Casimir bounds for Cr₆ as a doubly bridged pair of triangles

All 6 sites are Cr³⁺ (s = 3/2). H = Σ J Sᵢ·Sⱼ over 8 bonds (model values, cm⁻¹):
J = 10 on 1–2, 1–3, 2–3, 2–5, 3–4, 4–5, 4–6, 5–6
Bound E₀, the lowest of its 4096 energies, by splitting H into solvable pieces.

Bounds are rounded outwards (lower ones down, upper ones up). Gaps, the slack and its shares come from the printed numbers.

If H is a sum of pieces, E₀ is at least the sum of their lowest eigenvalues. S(A) sums the spins on the sites A, so S(A)² = Σ s(s+1) + 2Σ Sᵢ·Sⱼ. Two such spins of sizes a and b, coupled to c (written a ⊗ b → c), have S(A)·S(B) = [c(c+1) − a(a+1) − b(b+1)]/2. Images are under the 4 symmetries generated by (2 3)(4 5) and (1 6)(2 4)(3 5).

Minimizing each bond, E₀ ≥ −8×10×(3/2)×(3/2 + 1) = −300. That would need S₂·S(1,3,5) = −3×3.75 = −11.25, below its minimum −8.25.

A star is a site with some of its neighbours. A linear program shares the couplings among stars:
  5 S₂·S(1,3,5) ≥ −5×(3/2)×(9/2 + 1) = −41.25; likewise S₃·S(1,2,4), S₄·S(3,5,6) and S₅·S(2,4,6)
  5 S₁·S(2,3) ≥ −5×(3/2)×(3 + 1) = −30; likewise S₆·S(4,5)
Pairs in several pieces get their full J: 2×5 = 10 on 1–2, 2–3, 2–5 (and pairs equivalent by symmetry). So E₀ ≥ −4×41.25 − 2×30 = −225. No weights do better: ⟨Sᵢ·Sⱼ⟩ = −3 on 1–2, 1–3, 2–3, 4–5, 4–6, 5–6; −2.25 on 2–5, 3–4 obeys all such inequalities at this energy. But it makes S(1,2,3)² = 11.25 + 2×(−3×3) = −6.75, below its minimum 0.75.

Adding triangles:
  5 S(1,2,3)² ≥ 5×(1/2)×(3/2) = 3.75; likewise S(4,5,6)²
  10 S₂·S₅ ≥ −10×(3/2)×(3/2 + 1) = −37.5; likewise S₃·S₄
Subtract the squares' s(s+1) terms, 30×3.75 = 112.5. So E₀ ≥ 2×3.75 − 2×37.5 − 112.5 = −180. Bicliques such as S(2,4)·S(3,5) gain nothing.

S(A)², S(B)² and S(A)·S(B) commute, so mixed pieces are solvable too, bonded or not:
  4.6 S₂·S(1,3,5) + S(1,3,5)² is least at 3/2 ⊗ 5/2 → 1: 4.6×(−5.25) + 8.75 = −15.4 [4 images]
  1.4 S₁·S(2,3) + 0.35 S(2,3)² is least at 3/2 ⊗ 3 → 3/2: 1.4×(−6) + 0.35×12 = −4.2 [2 images]
  −0.2 S₁·S(4,5) + 0.05 S(4,5)² is least at 3/2 ⊗ 3 → 9/2: −0.2×4.5 + 0.05×12 = −0.3 [2 images]
  0.4 S₂·S(1,5) + 0.1 S(1,5)² is least at 3/2 ⊗ 3 → 3/2: 0.4×(−6) + 0.1×12 = −1.2 [4 images]
  −2 S₂·S(4,6) + 0.8 S(4,6)² is least at 3/2 ⊗ 1 → 5/2: −2×1.5 + 0.8×2 = −1.4 [4 images]
Pairs in several pieces get their full J: 4.6 + 2 + 1.6 + 1.4 + 0.4 = 10 on 1–2; 2 + 0.2 − 0.2 − 2 = 0 on 1–4; 2×4.6 + 0.7 + 0.1 = 10 on 2–3; 2×2 − 2×2 = 0 on 2–4; 2×4.6 + 2×0.4 = 10 on 2–5 (and pairs equivalent by symmetry). Subtract the squares' s(s+1) terms, 20.8×3.75 = 78. So E₀ ≥ −4×15.4 − 2×4.2 − 2×0.3 − 4×1.2 − 4×1.4 − 78 = −159.

Any state's mean energy bounds E₀ from above. A collinear state with 2, 4 down frustrates 1–3, 5–6 and gives −6×22.5 + 2×22.5 = −90. In a coupled state Sᵢ acts as gᵢS(A) (projection theorem), with g = 1 at first. Joining A to B adds the energy K times the product S(A)·S(B), where K = Σ J gᵢgⱼ over the bonds between them:
  S₁ with S₃, 3/2 ⊗ 3/2 → 2: product (6 − 3.75 − 3.75)/2 = −0.75, K = 10, energy −7.5; g scales by 1/2 and 1/2.
  S₄ with S₆, 3/2 ⊗ 3/2 → 2: product (6 − 3.75 − 3.75)/2 = −0.75, K = 10, energy −7.5; g scales by 1/2 and 1/2.
  S(1,3) with S₅, 2 ⊗ 3/2 → 7/2: product (15.75 − 6 − 3.75)/2 = 3, K = 0, energy 0; g scales by (6 + 3)/15.75 = 4/7 and 3/7.
  S₂ with S(4,6), 3/2 ⊗ 2 → 7/2: product (15.75 − 3.75 − 6)/2 = 3, K = 0, energy 0; g scales by (3.75 + 3)/15.75 = 3/7 and 4/7.
  S(1,3,5) with S(2,4,6), 7/2 ⊗ 7/2 → 0: product (0 − 15.75 − 15.75)/2 = −15.75, K = 4×10×(2/7)×(3/7) + 10×(2/7)×(2/7) + 10×(3/7)×(3/7) = 370/49, energy −1665/14.
So E₀ ≤ −2×7.5 − 1665/14 = −1875/14, with S = 0.

method | certified E₀ | relative gap to −152.45
8 bonds | ≥ −300.00 | 96.8%
+ 18 stars | ≥ −225.00 | 48%
+ 2 triangles | ≥ −180.00 | 18%
+ 1 biclique | ≥ −180.00 | 18%
16 pieces as above | ≥ −159.00 | 4.3%
best mixed pieces found (<0.1 s) | ≥ −158.87 | 4.2%
SDP, ⟨O†O⟩ ≥ 0 for O linear in the spins (6 moments, <0.1 s) | ≥ −187.51 | 23%
SDP, O quadratic (45 moments, <0.1 s) | ≥ −156.47 | 2.6%
collinear | ≤ −90.00 | 41%
coupled | ≤ −133.92 | 12%
diagonalization (blocks ≤ 120, <0.1 s) | −152.46 to −152.45 | 0

Uncertified ⟨Sᵢ·Sⱼ⟩, averaged over images, in the ground state (coupled state in brackets): −1.84 (−1.34) on 1–2, −1.01 (−1.93) on 2–3, −2.93 (−2.09) on 2–5. The last split's slack, −152.45 + 159 = 6.55, divides among its pieces by how far their means in that state (from unrounded correlations) exceed their minima:
piece | mean | minimum | share with images
1.4 S₁·S(2,3) + 0.35 S(2,3)² | −3.24 | −4.2 | 29%
4.6 S₂·S(1,3,5) + S(1,3,5)² | −14.964 | −15.4 | 27%
−2 S₂·S(4,6) + 0.8 S(4,6)² | −1.01 | −1.4 | 24%
0.4 S₂·S(1,5) + 0.1 S(1,5)² | −0.916 | −1.2 | 17%
−0.2 S₁·S(4,5) + 0.05 S(4,5)² | −0.211 | −0.3 | 3%

Diagonalization finds S = 0 for the ground state. It puts other total spins, led by 1, above −147.57, so at least 4.88 cm⁻¹ higher.